Gap of a frustration-free condensate with 5 modes

N bosons with annihilators a, b, c, d, e have the Hamiltonian H/N, where H = B₁†B₁ + B₂†B₂ + B₃†B₃ + B₄†B₄ + B₅†B₅ + B₆†B₆ + B₇†B₇ and
B₁ = ac − b²
B₂ = ad − ae
B₃ = ae − bc
B₄ = bd − be
B₅ = bd − c²
B₆ = cd − ce
B₇ = de − e²
Bound the least nonzero level Δ as N → ∞.

All bounds are rounded outwards (lower ones down, upper ones up). The percentage width comes from the printed bounds.

H is a sum of positive terms hᵢⱼ, one for each pair of particles. On monomials in the creation operators it acts by differentiation, and is an integer matrix. It conserves n(b) + 2n(c) + 3n(d) + 3n(e). Two particles: H = [[1,−2], [−1,2]] on ac,b²; H = [[1,−1,0], [−1,2,−1], [0,−1,1]] on ad,ae,bc; H = [[2,−1,−2], [−1,1,0], [−1,0,2]] on bd,be,c²; H = [[1,−1], [−1,1]] on cd,ce; H = [[1,−2], [−1,2]] on de,e²; and H = 0 on any other pair. So a pair term has norm at most 3.619.

Upper bounds. A condensate φ on which every B vanishes has zero energy. Move one boson to an eigenvector of the weighted sum of ∇B∇Bᵀ/|φ|². That state is an eigenstate of H/N up to an error of order 1/√N, so each nonzero eigenvalue x is at least Δ. A search for condensates with low x gave these examples. By amplitudes a:b:c:d:e,
1:0:0:0:0 has [[0,0,0,0,0], [0,0,0,0,0], [0,0,1,0,0], [0,0,0,1,−1], [0,0,0,−1,2]], x²(x − 1)(x² − 3x + 1) = 0, so Δ ≤ (3 − √5)/2 ≤ 0.3820.
0:0:0:1:0 has [[1,0,0,0,0], [0,2,0,0,0], [0,0,1,0,0], [0,0,0,0,0], [0,0,0,0,1]], x(x − 1)³(x − 2) = 0, so Δ ≤ 1.
0:0:0:1:1 has [[1,0,0,0,0], [0,1,0,0,0], [0,0,0,0,0], [0,0,0,1,−1], [0,0,0,−1,1]]/2, x²(2x − 1)²(x − 1) = 0, so Δ ≤ 1/2.
27:9:3:1:1 has [[10,−57,72,0,27], [−57,334,−465,9,−81], [72,−465,846,−54,−243], [0,9,−54,901,−820], [27,−81,−243,−820,1549]]/821, so Δ ≤ 0.4521.
1:1:1:1:1 has [[2,−3,0,0,1], [−3,6,−3,1,−1], [0,−3,6,−2,−1], [0,1,−2,5,−4], [1,−1,−1,−4,5]]/5, x²(125x³ − 600x² + 915x − 442) = 0, so Δ ≤ 1.024.
1:2:4:8:8 has [[80,−48,−12,0,8], [−48,96,−60,16,−4], [−12,−60,69,−16,−2], [0,16,−16,89,−85], [8,−4,−2,−85,86]]/149, x²(3307949x³ − 9324420x² + 8416116x − 2406205) = 0, so Δ ≤ 0.5986.

Lower bounds. H² sums products of pair terms that coincide (≥ 0), share one particle (T) or are disjoint (R ≥ 0). If T + tR ≥ κH for n particles and some fixed t, averaging over the n-subsets of N particles gives T + tR(n − 3)/(N − 3) ≥ κH(N − 2)/(n − 2). For large N the left side is at most H², so Δ ≥ κ/(n − 2). For n = 3, κ is the least generalized eigenvalue away from the zero mode. On the classes of connected states on which H acts:
a²c,ab²: H = [[2,−2], [−2,2]], T = [[2,−2], [−2,2]], κ = 1
a²d,a²e,abc,b³: H = [[2,−2,0,0], [−2,4,−1,0], [0,−2,2,−6], [0,0,−1,6]], T = [[4,−6,1,0], [−6,10,−3,6], [2,−6,7,−30], [0,2,−5,24]], κ³ − 7κ² + 12κ − 2 = 0, κ = 0.18639
abd,abe,ac²,b²c: H = [[3,−2,−2,0], [−2,3,0,−2], [−1,0,4,−2], [0,−1,−2,4]], T = [[6,−6,−6,6], [−6,7,6,−8], [−3,3,10,−10], [3,−4,−10,12]], κ³ − 6κ² + 9κ − 3 = 0, κ = 0.46791
acd,ace,b²d,b²e,bc²: H = [[3,−2,−2,0,0], [−2,4,0,−2,−2], [−1,0,6,−2,−2], [0,−1,−2,4,0], [0,−1,−2,0,4]], T = [[8,−9,−12,8,6], [−9,13,12,−10,−10], [−6,6,26,−14,−12], [4,−5,−14,12,4], [3,−5,−12,4,12]], 20κ⁴ − 212κ³ + 709κ² − 908κ + 355 = 0, κ = 0.69452
ad²,ade,ae²,bcd,bce,c³: H = [[2,−1,0,0,0,0], [−2,4,−4,−1,0,0], [0,−2,6,0,−1,0], [0,−1,0,4,−2,−6], [0,0,−2,−2,3,0], [0,0,0,−1,0,6]], T = [[2,−3,4,0,0,0], [−6,16,−28,−5,5,6], [4,−14,28,4,−6,0], [0,−5,8,16,−9,−36], [0,5,−12,−9,9,6], [0,1,0,−6,1,24]], 12κ⁵ − 159κ⁴ + 704κ³ − 1175κ² + 598κ − 72 = 0, κ = 0.17383
bd²,bde,be²,c²d,c²e: H = [[4,−1,0,−2,0], [−2,4,−4,0,−2], [0,−2,4,0,0], [−2,0,0,4,−2], [0,−1,0,−2,4]], T = [[8,−5,4,−8,6], [−10,16,−20,6,−8], [4,−10,14,0,2], [−8,3,0,14,−12], [6,−4,2,−12,12]], 8κ⁴ − 76κ³ + 209κ² − 142κ + 15 = 0, κ = 0.12899
cd²,cde,ce²: H = [[2,−1,0], [−2,3,−4], [0,−2,4]], T = [[2,−3,4], [−6,12,−18], [4,−9,14]], 2κ² − 9κ + 3 = 0, κ = (9 − √57)/4
d²e,de²,e³: H = [[2,−2,0], [−2,4,−6], [0,−2,6]], T = [[2,−6,12], [−6,20,−42], [4,−14,30]], κ² − 6κ + 1 = 0, κ = 3 − 2√2
So Δ ≥ 0.128.
For n = 4, t = 1, κ is the least generalized eigenvalue away from the zero mode. On the worst classes of connected states on which H acts:
a³d,a³e,a²bc,ab³: H = [[3,−3,0,0], [−3,6,−1,0], [0,−3,3,−6], [0,0,−2,6]], T + R = [[12,−18,2,0], [−18,30,−6,6], [6,−18,16,−36], [0,6,−12,30]], (κ − 6)(κ² − 5κ + 2) = 0, κ = (5 − √17)/2
the 9 states connected to ad³: κ = 0.4168
bd³,bd²e,bde²,be³,c²d²,c²de,c²e²: H = [[6,−1,0,0,−2,0,0], [−3,7,−4,0,0,−2,0], [0,−4,8,−9,0,0,−2], [0,0,−3,9,0,0,0], [−3,0,0,0,6,−2,0], [0,−2,0,0,−4,7,−6], [0,0,−1,0,0,−3,8]], T + R = [[24,−10,4,0,−16,6,0], [−30,50,−48,36,12,−20,20], [12,−48,86,−126,0,12,−24], [0,12,−42,84,0,0,4], [−24,6,0,0,36,−22,12], [18,−20,12,0,−44,62,−76], [0,10,−12,6,12,−38,64]], 216κ⁶ − 7539κ⁵ + 98021κ⁴ − 588606κ³ + 1637548κ² − 1800656κ + 540160 = 0, κ = 0.4685
d³e,d²e²,de³,e⁴: H = [[3,−2,0,0], [−3,6,−6,0], [0,−4,9,−12], [0,0,−3,12]], T + R = [[6,−12,12,0], [−18,48,−72,72], [12,−48,114,−216], [0,12,−54,144]], (κ − 6)(κ² − 15κ + 6) = 0, κ = (15 − √201)/2
So Δ ≥ 0.205.

Lower bounds on Δ as n grows. Knabe's version uses only the n-particle gap ε and the pair term's norm, and the other columns are κ/(n − 2):
n | largest matrix | gap ε of H ≥ | Knabe (ε − 3.619)/(n − 2) | t = 0 | t = 1 | t = 100 | seconds
3 | 6 | 1.327 | none | 0.128 | 0.128 | 0.128 | 0.06
4 | 9 | 1.627 | none | 0.171 | 0.205 | 0.219 | 0.08
5 | 15 | 1.936 | none | 0.171 | 0.235 | 0.241 | 0.1
7 | 29 | 2.583 | none | 0.171 | 0.271 | 0.271 | 0.2
10 | 66 | 3.603 | none | 0.171 | 0.296 | 0.296 | 0.4
15 | 178 | 5.38 | 0.135 | 0.171 | 0.320 | 0.320 | 2

So 0.320 ≤ Δ ≤ 0.3820, a width of 16% of the upper bound. A worst state (uncertified) at n = 15, t = 100 has mean composition 93:1:≈0:4:2%, against 100:0:0:0:0% for the best condensate above.